A four-state model of the occupation of 11a′ in triplet HNCl⁺, bounded by hand

HNCl⁺ lies in the yz plane, with z pointing from N to Cl and H on the +y side. It has N–H = 1.05 Å, N–Cl = 1.55 Å and ∠HNCl = 135°. Take the Coulomb Hamiltonian Ĥ of 10 electrons (14 more are frozen) in 8 orbitals: 7a′² 8a′² 2a″² 9a′² 10a′¹ 3a″¹ of Hartree–Fock (ROHF) in cc-pVDZ, and the 2 virtual combinations closest to the STO-3G space. A is the occupation of 11a′, the number of electrons in that orbital.

Keep only the ROHF determinant Φ and the normalized parts 8a′ 9a′ → 10a′ 11a′ of ĤΦ, 8a′ 2a″ → 3a″ 11a′ of ĤΦ and 2a″ 9a′ → 10a′ 3a″ of ĤΦ. In that order, rounding defines a finite model. With rows separated by semicolons, the energy above Φ's, in 0.01 Eh, is
H = [0, 8, 8, 6; 8, 98, 5, 7; 8, 5, 103, 7; 6, 7, 7, 80],
and A = 0.01B, with
B = [0, 0, 0, 0; 0, 100, 0, 0; 0, 0, 100, 0; 0, 0, 0, 0].
Enclose ⟨B⟩ in the lowest eigenvector ψ of H, whose eigenvalue is E₀. Bounds are rounded outwards.

The bounds on s² and 2sΔ, and the second proof's energy U, are rounded up before they are used. Widths and the percentage come from the printed numbers.

Without its first row and column, H has Gershgorin discs that start at 98 − 5 − 7 = 86, 103 − 5 − 7 = 91 and 80 − 7 − 7 = 66. By interlacing, its second eigenvalue is at least β = 66. The discs of B give 0 ≤ B ≤ 100. A trial vector with mean energy U and variance σ² is within an angle of ψ whose sine s obeys s² ≤ σ²/(σ² + (β − U)²). If B has mean b and variance Δ² in it, splitting ψ along and across it gives b − 2sΔ − s²(b − 0) ≤ ⟨B⟩ ≤ b + 2sΔ + s²(100 − b).

Φ itself has U = b = 0, σ² = 8² + 8² + 6² = 164 and Δ² = 0. So s² ≤ 164/(164 + 66²) ≈ 0.0363, 2sΔ ≤ 0, and ⟨B⟩ lies in [0.0, 3.7].

First-order perturbation theory gives (1, −8/98, −8/103, −6/80), and 20 times that rounds to v = (20, −2, −2, −2). Then v·v = 412, Hv = (−44, −60, −70, −68) and Bv = (0, −200, −200, 0), so U = −484/412 ≈ −1.1748, σ² = 15060/412 − U² ≈ 35.173, b = 800/412 ≈ 1.942 and Δ² = 80000/412 − b² ≈ 190.4. So s² ≤ 35.173/(35.173 + 67.175²) ≈ 0.00774, 2sΔ ≤ 2.43, and ⟨B⟩ lies in [−0.6, 5.2].

Correcting each entry but the first by its residual over H_ii − U gives (20, −2 + 62.3/99.2, −2 + 72.3/104.2, −2 + 70.3/81.2), and 5 times that rounds to v = (100, −7, −7, −6). Then v·v = 10134, Hv = (−148, 37, 2, 22) and Bv = (0, −700, −700, 0), so U = −15205/10134 ≈ −1.5003947, σ² = 23761/10134 − U² ≈ 0.093497, b = 9800/10134 ≈ 0.967 and Δ² = 980000/10134 − b² ≈ 95.77. So s² ≤ 0.093497/(0.093497 + 67.5²) ≈ 2.06×10⁻⁵, 2sΔ ≤ 0.0889, and ⟨B⟩ lies in [0.87, 1.06].

A second proof needs no gap. If H + λB − L is positive, its mean in ψ gives λ⟨B⟩ ≥ L − E₀ ≥ L − U, with U = −1.5003 from the last v. Each L is just under the lowest eigenvalue of H + λB, found numerically, at the best of 12 round λ of each sign. For λ = 0.05 and L = −1.4542 that matrix is [1.4542, 8, 8, 6; 8, 104.4542, 5, 7; 8, 5, 109.4542, 7; 6, 7, 7, 81.4542]. Eliminating from the last row up, exactly but shown rounded, leaves [1.01223, 7.48437, 7.48437; 7.48437, 103.85263, 4.39843; 7.48437, 4.39843, 108.85263], then [0.49763, 7.18195; 7.18195, 103.67491], and finally 0.49763 − 7.18195²/103.67491 ≈ 0.0001. All pivots are positive, so ⟨B⟩ ≥ (−1.4542 + 1.5003)/0.05 = 0.922.

For λ = −0.05 and L = −1.5533 that matrix is [1.5533, 8, 8, 6; 8, 94.5533, 5, 7; 8, 5, 99.5533, 7; 6, 7, 7, 81.5533]. Eliminating from the last row up, exactly but shown rounded, leaves [1.11187, 7.485, 7.485; 7.485, 93.95247, 4.39917; 7.485, 4.39917, 98.95247], then [0.54569, 7.15224; 7.15224, 93.75689], and finally 0.54569 − 7.15224²/93.75689 ≈ 8×10⁻⁵. All pivots are positive, so ⟨B⟩ ≤ (−1.5533 + 1.5003)/(−0.05) = 1.06.

The second proof's interval is 1.4 times narrower than the first proof's best. Together they put ⟨B⟩ in [0.922, 1.06], and this model's ⟨A⟩ in [0.00922, 0.0106]. Diagonalization (uncertified) gives E₀ = −1.5014, a second eigenvalue of 76.6 against β = 66, and ⟨B⟩ = 0.989, of whose size the width is 14%. With all ³A″ states of these orbitals, ⟨A⟩ would be 0.032; the bounds cover neither the truncation nor the rounding.